Quantum Max Cut on a graph with 9 vertices and 17 edges

On 9 qubits, hᵢⱼ = (1 − SWAPᵢⱼ)/2 projects on a singlet. Bound the top eigenvalue λ of Σ hᵢⱼ over the 17 edges 1–2, 1–5, 1–7, 2–3, 2–4, 2–6, 2–9, 3–4, 3–6, 4–5, 5–6, 5–7, 5–8, 6–7, 7–8, 7–9, 8–9.

Bounds are rounded outwards (lower ones down, upper ones up). Percentages come from the printed bounds, and the share of λ that the matching achieves is rounded down.

Any state's score bounds λ from below. A maximum cut, {1,4,6,8,9} | {2,3,5,7}, misses 2–3, 5–7, 8–9, and scores 14/2 as a product state. Singlets on the matching 2–9, 3–6, 4–5, 7–8 leave 1/4 on the other edges, and score 4 + 13/4 = 7.25.

From above, a star of d edges has Σh ≤ (d+1)/2, so the positive parts of 2⟨h⟩ − 1 form a fractional matching. Its dual, yᵢ + yⱼ ≥ 1 with y = 1/2 on every vertex, gives λ ≤ (17 + 4.5)/2 = 10.75.

Squares of Hermitian operators are nonnegative, and expand by h² = h and {hᵢⱼ, hᵢₖ} = (hᵢⱼ + hᵢₖ − hⱼₖ)/2.
  (8 − 4h₁₂ − 3h₁₅ − 5h₁₇)² = 64 − 32h₁₂ − 25.5h₁₅ − 37.5h₁₇ − 6h₂₅ − 10h₂₇ − 7.5h₅₇, weight 4
  (4 − 2(h₁₂ + h₂₉) − (h₂₄ + h₂₆))² = 16 − 8(h₁₂ + h₂₉) − 4.5(h₂₄ + h₂₆) − (h₁₄ + h₁₆ + h₄₉ + h₆₉) − 2h₁₉ − 0.5h₄₆, weight 17
  (5 − 3(h₂₃ + h₃₄ + h₃₆))² = 25 − 12(h₂₃ + h₃₄ + h₃₆) − 4.5(h₂₄ + h₂₆ + h₄₆), weight 6
  (6 − 2h₂₄ − 4h₃₄ − 3h₄₅)² = 36 − 13h₂₄ − 22h₃₄ − 18h₄₅ − 4h₂₃ − 3h₂₅ − 6h₃₅, weight 2
  (4 − (h₁₅ + h₅₆ + h₅₇) − 2(h₄₅ + h₅₈))² = 16 − 4(h₁₅ + h₅₆ + h₅₇) − 7(h₄₅ + h₅₈) − (h₁₄ + h₁₈ + h₄₆ + h₄₇ + h₆₈ + h₇₈) − 0.5(h₁₆ + h₁₇ + h₆₇) − 2h₄₈, weight 33
  (7 − 3(h₂₆ + h₆₇) − 4h₃₆ − 2h₅₆)² = 49 − 19.5(h₂₆ + h₆₇) − 24h₃₆ − 14h₅₆ − 6(h₂₃ + h₃₇) − 3(h₂₅ + h₅₇) − 4.5h₂₇ − 4h₃₅, weight 8
  (6 − 3(h₁₇ + h₅₇ + h₆₇) − 2h₇₈ − h₇₉)² = 36 − 13.5(h₁₇ + h₅₇ + h₆₇) − 10h₇₈ − 5.5h₇₉ − 4.5(h₁₅ + h₁₆ + h₅₆) − 3(h₁₈ + h₅₈ + h₆₈) − 1.5(h₁₉ + h₅₉ + h₆₉) − h₈₉, weight 7
  (5 − 3(h₂₉ + h₈₉) − 2h₇₉)² = 25 − 13.5(h₂₉ + h₈₉) − 10h₇₉ − 3(h₂₇ + h₇₈) − 4.5h₂₈, weight 9
  (3 − 2(h₂₃ + h₂₄ + h₃₄))² = 9 − 6(h₂₃ + h₂₄ + h₃₄), weight 23
  (3 − 2(h₇₈ + h₇₉ + h₈₉))² = 9 − 6(h₇₈ + h₇₉ + h₈₉), weight 23
The weighted sum is ≥ 0, with constant 4×64 + 17×16 + 6×25 + 2×36 + 33×16 + 8×49 + 7×36 + 9×25 + 23×9 + 23×9 = 2561. Dropping non-edges, each coefficient of −h should reach 266:
  1–2: 4×32 + 17×8 = 264, short by 2
  1–5: 4×25.5 + 33×4 + 7×4.5 = 265.5, short by 0.5
  1–7: 4×37.5 + 33×0.5 + 7×13.5 = 261, short by 5
  2–3: 6×12 + 2×4 + 8×6 + 23×6 = 266
  2–4: 17×4.5 + 6×4.5 + 2×13 + 23×6 = 267.5
  2–6: 17×4.5 + 6×4.5 + 8×19.5 = 259.5, short by 6.5
  2–9: 17×8 + 9×13.5 = 257.5, short by 8.5
  3–4: 6×12 + 2×22 + 23×6 = 254, short by 12
  3–6: 6×12 + 8×24 = 264, short by 2
  4–5: 2×18 + 33×7 = 267
  5–6: 33×4 + 8×14 + 7×4.5 = 275.5
  5–7: 4×7.5 + 33×4 + 8×3 + 7×13.5 = 280.5
  5–8: 33×7 + 7×3 = 252, short by 14
  6–7: 33×0.5 + 8×19.5 + 7×13.5 = 267
  7–8: 33×1 + 7×10 + 9×3 + 23×6 = 268
  7–9: 7×5.5 + 9×10 + 23×6 = 266.5
  8–9: 7×1 + 9×13.5 + 23×6 = 266.5
Since h ≤ 1, λ ≤ (2561 + 50.5)/266 < 9.8177.

Diagonalization certifies 8.89835 ≤ λ ≤ 8.89836. Measured from the lower end, the stars are 21% off and these squares 10%. At level k of a hierarchy, a semidefinite program finds the best sum of squares of degree-k polynomials in Paulis or swaps:
  Pauli level 1 (36 moments): λ ≤ 12.5915, 42% off
  swap level 1 (414 moments, 0.1 s): λ ≤ 9.0624, 1.8% off
  Pauli level 2 (414 moments, 0.2 s): λ ≤ 8.9721, 0.83% off
  swap level 1 plus products of two edges (1541 moments, 4 s): λ ≤ 8.89836, <0.001% off

Uncertified ⟨h⟩ at swap level 1 (in brackets, the top eigenstate): 0.67 (0.63) on 1–2, 0.54 (0.56) on 1–5, 0.69 (0.63) on 1–7, 0.15 (0.11) on 2–3, 0.48 (0.48) on 2–4, 0.53 (0.53) on 2–6, 0.62 (0.71) on 2–9, 0.76 (0.77) on 3–4, 0.67 (0.66) on 3–6, 0.62 (0.58) on 4–5, 0.54 (0.57) on 5–6, 0.12 (0.08) on 5–7, 0.65 (0.71) on 5–8, 0.59 (0.54) on 6–7, 0.39 (0.53) on 7–8, 0.57 (0.68) on 7–9, 0.47 (0.12) on 8–9. The relaxation puts 12.199 on the 36 pairs within {1…9}, where a total spin ≥ 1/2 allows (9 − 1)(9 + 3)/8 = 12. That constraint alone gives 9.0124, closing 30% of the gap.

Total spin 9/2 scores 0. For each lower total spin S, the top eigenvalue, and its bound from swap level 1 with ⟨hS²⟩ = S(S+1)⟨h⟩ imposed:
  S = 7/2, irrep [8,1], dimension 9 − 1 = 8: 3.522; bound 3.522
  S = 5/2, irrep [7,2], dimension 36 − 9 = 27: 6.240; bound 6.307
  S = 3/2, irrep [6,3], dimension 84 − 36 = 48: 8.116; bound 8.197
  S = 1/2, irrep [5,4], dimension 126 − 84 = 42: 8.898; bound 8.993
Only S = 1/2 has a bound reaching λ.

By the printed squares alone, the matching achieves 7.25/9.8177 ≥ 73.8% of λ.